Twelve spin-½ electrons on Haldane's sphere at 2l = 7 with Coulomb repulsion, total spin 1

N = 12 spin-½ electrons share the 8 orbitals of one Landau level on a sphere, a finite shell with l = 7/2. That is one flux quantum below the value 2l = (3/4) N − 1 of the singlet ν = 4/3 state. With n_m the number of pairs of angular momentum 2l − m (spin triplets for odd m, singlets otherwise), and Haldane's pseudopotentials V_m as coefficients,
H = 1.0012 n₀ + 0.5178 n₁ + 0.4028 n₂ + 0.3491 n₃ + 0.3187 n₄ + 0.3005 n₅ + 0.29 n₆ + 0.2851 n₇.
These are the rounded values for 1/r (in units of e²/εℓ) in the n = 0 Landau level, with r the chord in magnetic lengths ℓ and radius √(7/2). There is no neutralizing background. Bound the lowest energy E with total spin S = 1.

Bounds are rounded outwards (lower ones down, upper ones up), and the certificate's constant down. Gaps come from the printed numbers.

The 8 numbers n_m ≥ 0 sum to 66, of which S(S + 1)/2 + 3N(N − 2)/8 = 46 are triplets. Spread evenly over the pair states they give 31.685, the mean energy of all 378 states with S = S_z = 1. The best S = 1 vector in 42 occupation states (20 ms) gives E ≤ 30.978. Gaps to the upper bound are given as shares of the 0.707 gained below that mean.

Minimizing ⟨H⟩ over mean n_m, under conditions that every state obeys, bounds E from below. The rank-k density multipole has the square G_k = 12 + 2 Σ R_k(m) n_m ≥ 0, where the 6j symbol in R_k(m) = 8(−1)^m{7/2 7/2 7−m; 7/2 7/2 k} makes it a polynomial in x = (7 − m)(8 − m)/31.5 − 1: R₁ = x, R₂ = (63 x² + 2 x − 21)/40. The spin density gives G′_k = 36 + 2 (Σ_triplet − 3 Σ_singlet) R_k n_m ≥ 0. The four holes form h_m = n_m − (1/2) w_m ≥ 0 pairs in a channel of w_m states, so n₀ ≥ 15/2, n₁ ≥ 39/2, n₂ ≥ 11/2 and so on.
With G₁ alone, the minimum 26.951 has n₁ = 185/11, n₂ = 20 and n₃ = 321/11, where R₁ ≈ 0.333, −0.048, −0.365 and G₁ = 0.
With G₁ and G₂ alone, the minimum 28.279 has n₁ ≈ 30.32, n₂ = 20, n₃ = 9/11 and n₇ = 104/7, where R₂ ≈ −0.333, −0.524, −0.333, 1.000 and G₁ = G₂ = 0.
With G₁, …, G₃ alone, the minimum 29.865 has n₀ = 128/33, n₁ ≈ 30.80, n₃ = 223/33, n₄ = 532/33 and n₅ = 76/9, where R₃ ≈ 0.212, −0.515, 0.437, 0.403, −0.048 and G₁ = G₂ = G₃ = 0.
With G₁, …, G₄ alone, the minimum 30.261 has n₀ ≈ 5.36, n₁ ≈ 25.87, n₂ ≈ 1.83, n₃ = 973/66, n₄ ≈ 12.81 and n₇ = 97/18, where R₄ ≈ 0.071, −0.333, 0.446, 0.111, −0.437, 1.000 and G₁ = G₂ = G₃ = G₄ = 0.
Each row gives the bound, and the multipole that its minimum violates most (relative to its constant term), both from unrounded n_m.
conditions | E ≥ | gap | worst multipole | time
G_k, k ≤ 1 | 26.951 | 570% | G₂ = −40 | <1 ms
G_k, k ≤ 2 | 28.279 | 382% | G₃ = −49 | <1 ms
G_k, k ≤ 3 | 29.865 | 157% | G₄ = −26 | 1 ms
G_k, k ≤ 4 | 30.261 | 101% | G₅ = −17 | 1 ms
G_k, k ≤ 5 | 30.320 | 93% | G′₂ = −15 | 2 ms
G_k, k ≤ 6 | 30.320 | 93% | G′₂ = −12 | 2 ms
all G_k, G′_k | 30.323 | 93% | all ≥ 0 | 3 ms
+ holes | 30.902 | 11% | all ≥ 0 | 6 ms
Onsager's choice, subtracting the potential's own multipole expansion, gives 30.317 (gap 93%).

A rounded certificate for the full linear program subtracts
0.0736 G₁ + 0.4769 h₀ + 0.0659 h₁ + 0.0168 h₅ + 0.018 h₆ + 0.0294 h₇ − 0.007 (triplets − 46)
from H, leaving the constant 3.85370 and pair energies ≥ 0.40980. So E ≥ 66·0.40980 + 3.85370 ≥ 30.900. The best trial state's excess of 0.078 over that sits, by unrounded values, in h₁ (69%), G₁ (12%), h₅ (10%) and h₆ (5%), with the other 4% in smaller terms. The unrounded certificate, which isn't printed, proves the stronger 30.902.

For cubic O, O†O + OO† has no three-body part, so it constrains the n_m too. Its positivity for O = a†a†a† (T1: 16 blocks up to 3×3, 30 ms) leaves the bound as it is. Adding O = a†a†a (T2: 21 blocks up to 8×8, 80 ms) gives 30.922 (gap 7.9%). In all, 30.922 ≤ E ≤ 30.978, with the lower bound from the run with T2, whose own certificate isn't printed.

The mean n_m at each optimum, and the structure factor from all the unrounded n_m (uncertified):
m | x | spread evenly | linear program | + T1, T2 | best trial
0 | 0.78 | 8.33 | 7.50 | 7.50 | 7.50
1 | 0.33 | 21.36 | 19.50 | 19.57 | 20.30
2 | −0.05 | 6.11 | 6.72 | 7.29 | 6.36
3 | −0.37 | 14.79 | 17.50 | 16.67 | 16.24
4 | −0.62 | 3.89 | 4.28 | 3.71 | 4.41
5 | −0.81 | 8.21 | 7.50 | 8.10 | 7.93
6 | −0.94 | 1.67 | 1.50 | 1.50 | 1.73
7 | −1.00 | 1.64 | 1.50 | 1.66 | 1.53
G_k/12 for k = 1, …, 7, linear program: 0, 0.01, 0.67, 0.44, 0.11, 0.20, 0.32.
+ T1, T2: 0.00, 0.07, 0.54, 0.50, 0.23, 0.21, 0.23.
Best trial: 0.01, 0.14, 0.49, 0.33, 0.19, 0.24, 0.33.

The same conditions, spin by spin:
S | E ≥ | E ≤
0 | 30.918 | 30.934
1 | 30.922 | 30.978
2 | 30.961 | 31.012
The ground state must have S = 0 or 1. A Zeeman term −B S_z forces S = 2 when B > 0.090, and can't when 0 ≤ B < 0.013.